Free energy of the Blume–Emery–Griffiths model on the Lieb lattice

The infinite Lieb lattice has sites A, B and C in each cell (x,y). The bonds are A–B, A–B(−1,0), A–C, A–C(0,−1) and their translates, where a bare letter means cell 0. Each site has a spin σ = +1, 0 or −1. The Boltzmann weight has a factor (1/3)^(σᵢσⱼ) · (2/3)^(σᵢ²σⱼ²) for each bond. Z sums these weights on a box of N sites with free boundaries. Bound p = lim (ln Z)/N, which is −βf per site.

Bounds are rounded outwards (lower ones down, upper ones up). Gaps and percentages come from the printed numbers.

Give the states +, 0, − independent probabilities (1/491, 58/491, 432/491) on A; (22/29, 13/58, 1/58) on B and C. By Gibbs–Bogoliubov, p is at least any state's entropy plus its mean log weight, here 0.5357 − 0.8677 ln(1/3) + 0.9123 ln(2/3), so p ≥ 1.1190.

Order the sites by y, then x, then letter, and write the weight as a product of one factor W per site, which depends on that site and on a few earlier ones, its shield. Summing over the last site turns its W into a number R(shield), and so on backwards, so each site multiplies Z by between min R and max R. Moving a positive factor from some sites in one W to their translates in another leaves p unchanged, and can make R more even. Each site is numbered 0, and its shield 1, 2, … is the first k of its list, but always includes those before the semicolon, with which it interacts.
A: B(−1,0), C(0,−1); C(1,−1), C(−1,0), C(2,−1), C(−2,0), C(3,−1)
B: A; C(1,−1), C(2,−1), C(3,−1), C(−1,0), C(4,−1), C(−2,0)
C: A; C(−1,0), C(−2,0), B, C(1,−1), C(2,−1), C(−3,0)
Shield states are listed up to reversing all spins.

With nothing moved, only the sites that interact with site 0 matter.
A: W = (1/3)^(σ₀σ₁ + σ₀σ₂) · (2/3)^(σ₀²σ₁² + σ₀²σ₂²), so R(++) = 4/81 + 1 + 4 = 409/81, R(+0) = R(0+) = 2/9 + 1 + 2 = 29/9, R(+−) = 2×4/9 + 1 = 17/9, R(00) = 3.
B: W = (1/3)^(σ₀σ₁) · (2/3)^(σ₀²σ₁²), so R(+) = 2/9 + 1 + 2 = 29/9, R(0) = 3.
C: W = (1/3)^(σ₀σ₁) · (2/3)^(σ₀²σ₁²), so R(+) = 2/9 + 1 + 2 = 29/9, R(0) = 3.
Hence 17/9 × 3 × 3 ≤ e^(3p) ≤ 409/81 × 29/9 × 29/9, and 0.944 ≤ p ≤ 1.320.

At k = 2, move factors from 2 of A to 0 of C; 1 of B to 0 of A; 1 of C to 0 of A and 1,2 of A to 0,2 of B.
A: W = (1/3)^(σ₀σ₁ + σ₀σ₂) · (2/3)^(σ₀²σ₁² + σ₀²σ₂²) · (12/13)^(−σ₀² − σ₁²σ₂² + σ₂²) · (5/6)^(σ₀²) · (7/11)^(σ₁σ₂), so R(++) = 0.0284 + 0.6364 + 2.2980 ≈ 2.963, R(+0) = 0.2006 + 1 + 1.8056 ≈ 3.006, R(+−) = 2×0.6305 + 1.5714 ≈ 2.832, R(0+) = 0.185 + 0.923 + 1.667 = 2.775, R(00) = 2×0.903 + 1 = 2.806.
B: W = (1/3)^(σ₀σ₁) · (2/3)^(σ₀²σ₁²) · (6/5)^(σ₁²) · (11/7)^(σ₀σ₂) · (12/13)^(σ₀²σ₂²), so R(++) = 0.387 + 1.200 + 1.410 = 2.997, R(+0) = 0.267 + 1.200 + 2.400 = 3.867, R(+−) = 0.157 + 1.200 + 3.481 = 4.838, R(0+) = 1.451 + 1 + 0.587 = 3.038, R(00) = 3 = 3.000.
C: W = (1/3)^(σ₀σ₁) · (2/3)^(σ₀²σ₁²) · (13/12)^(σ₀² − σ₁²), so R(++) = R(+0) = R(+−) = 2/9 + 12/13 + 2 = 368/117, R(0+) = R(00) = 2×13/12 + 1 = 19/6.
Hence, rounding outwards, 2.774 × 2.996 × 368/117 ≤ e^(3p) ≤ 3.007 × 4.838 × 19/6, and 1.087 ≤ p ≤ 1.277.

At k = 3, move factors from 2 of B to 0 of C; 1 of C to 0 of A; 1,2 of A to 0,2 of B; 1,3 of A to 0,3 of B; 2,3 of A to 2,0 of C and 1,2 of B to 0,3 of A.
A: W = (1/3)^(σ₀σ₁ + σ₀σ₂) · (2/3)^(σ₀²σ₁² + σ₀²σ₂²) · (17/16)^(σ₀² − σ₁σ₃ − σ₂σ₃) · (5/8)^(σ₁σ₂) · (4/5)^(σ₀σ₃), so R(+++) = 3.518, R(++0) = 3.314, R(++−) = 3.151, R(+0+) = R(0++) = 0.178 + 0.941 + 2.500 = 3.619, R(+00) = R(0+0) = 3.361, R(+0−) = R(0+−) = 3.182, R(+−+) = R(+−−) = 3.149, R(+−0) = 2×0.7556 + 1.6000 ≈ 3.111, R(00+) = 3.178, R(000) = 3.125.
B: W = (1/3)^(σ₀σ₁) · (2/3)^(σ₀²σ₁²) · (14/15)^(σ₂²) · (8/5)^(σ₀σ₂) · (17/16)^(σ₀σ₃) · (5/4)^(σ₁σ₂), so R(+++) = 2.980, R(++0) = 3.040, R(++−) = 3.107, R(+0+) = 3.118, R(+00) = 3.222, R(+0−) = 3.334, R(+−+) = 3.106, R(+−0) = 3.240, R(+−−) = 0.0976 + 0.7467 + 2.5387 = 3.383, R(0++) = 3.069, R(0+0) = 3.010, R(0+−) = 1.4055 + 0.9333 + 0.6198 ≈ 2.959, R(00+) = 3.004, R(000) = 3.000.
C: W = (1/3)^(σ₀σ₁) · (2/3)^(σ₀²σ₁²) · (15/14)^(σ₀²) · (16/17)^(−σ₀σ₂ + σ₁²), so R(+++) = R(++0) = R(++−) = 0.238 + 0.941 + 1.898 = 3.077, R(+0+) = R(+00) = R(+0−) = 0.224 + 0.941 + 2.017 = 3.182, R(+−+) = R(+−0) = R(+−−) = 0.211 + 0.941 + 2.143 = 3.295, R(0++) = R(0+0) = R(0+−) = 1.1384 + 1 + 1.0084 ≈ 3.147, R(00+) = R(000) = 2×1.0714 + 1 ≈ 3.143.
Hence, rounding outwards, 3.111 × 2.958 × 3.077 ≤ e^(3p) ≤ 3.619 × 3.383 × 3.295, and 1.114 ≤ p ≤ 1.233.

Next, arbitrary moved factors are optimized for each side separately, the lower one by a local search. The upper bound is then the Markov entropy decomposition, which replaces the entropy per site by that of a site given its shield. Gaps are relative to Δ = p − 0.8583, the gain over uniformly random states, which is 0.313 at the midpoint of the best bounds.
k | shield states | p ≥ | p ≤ | gap/Δ | time
1 | 9 | 1.140 | 1.260 | 38% | 0.1 s
2 | 15 | 1.150 | 1.224 | 24% | 0.2 s
3 | 42 | 1.157 | 1.199 | 13% | 0.2 s
4 | 123 | 1.158 | 1.192 | 11% | 0.3 s
5 | 366 | 1.163 | 1.182 | 6.1% | 0.6 s
6 | 1,095 | 1.164 | 1.178 | 4.5% | 4 s
7 | 3,282 | 1.1662 | 1.1755 | 3.0% | 40 s

Adding C(2,−1) for A, C(−1,0) for B and C(1,−1) for C at k = 5 divides the gap by 1.8, while adding C(−1,0) for A, C(3,−1) for B and B for C at k = 4 removes 19% of it. The Bethe approximation, 1.1659, lies 0.096% of Δ below the best lower bound. At k = 5, the upper bound is 1.320 with nothing moved, 1.260 with one-site factors, 1.189 with pairs and 1.182 with triples, as with all factors.

The local distribution that attains the k = 7 upper bound has, uncertified, ⟨σᵢσⱼ⟩ = −0.474, ⟨σᵢ²σⱼ²⟩ = 0.557 and ⟨σᵢ²⟩ = 0.734, against −0.651, 0.684 and 0.811 in the product state. With an added weight w^(σᵢ²) for each site, the bounds on p are these.
w | product state ≥ | k = 5 ≥ | k = 5 ≤
4/5 | 0.943 | 1.008 | 1.023
7/8 | 1.012 | 1.068 | 1.085
10/11 | 1.042 | 1.095 | 1.112
1 | 1.119 | 1.163 | 1.182
11/10 | 1.197 | 1.234 | 1.253
8/7 | 1.229 | 1.263 | 1.283
5/4 | 1.304 | 1.333 | 1.353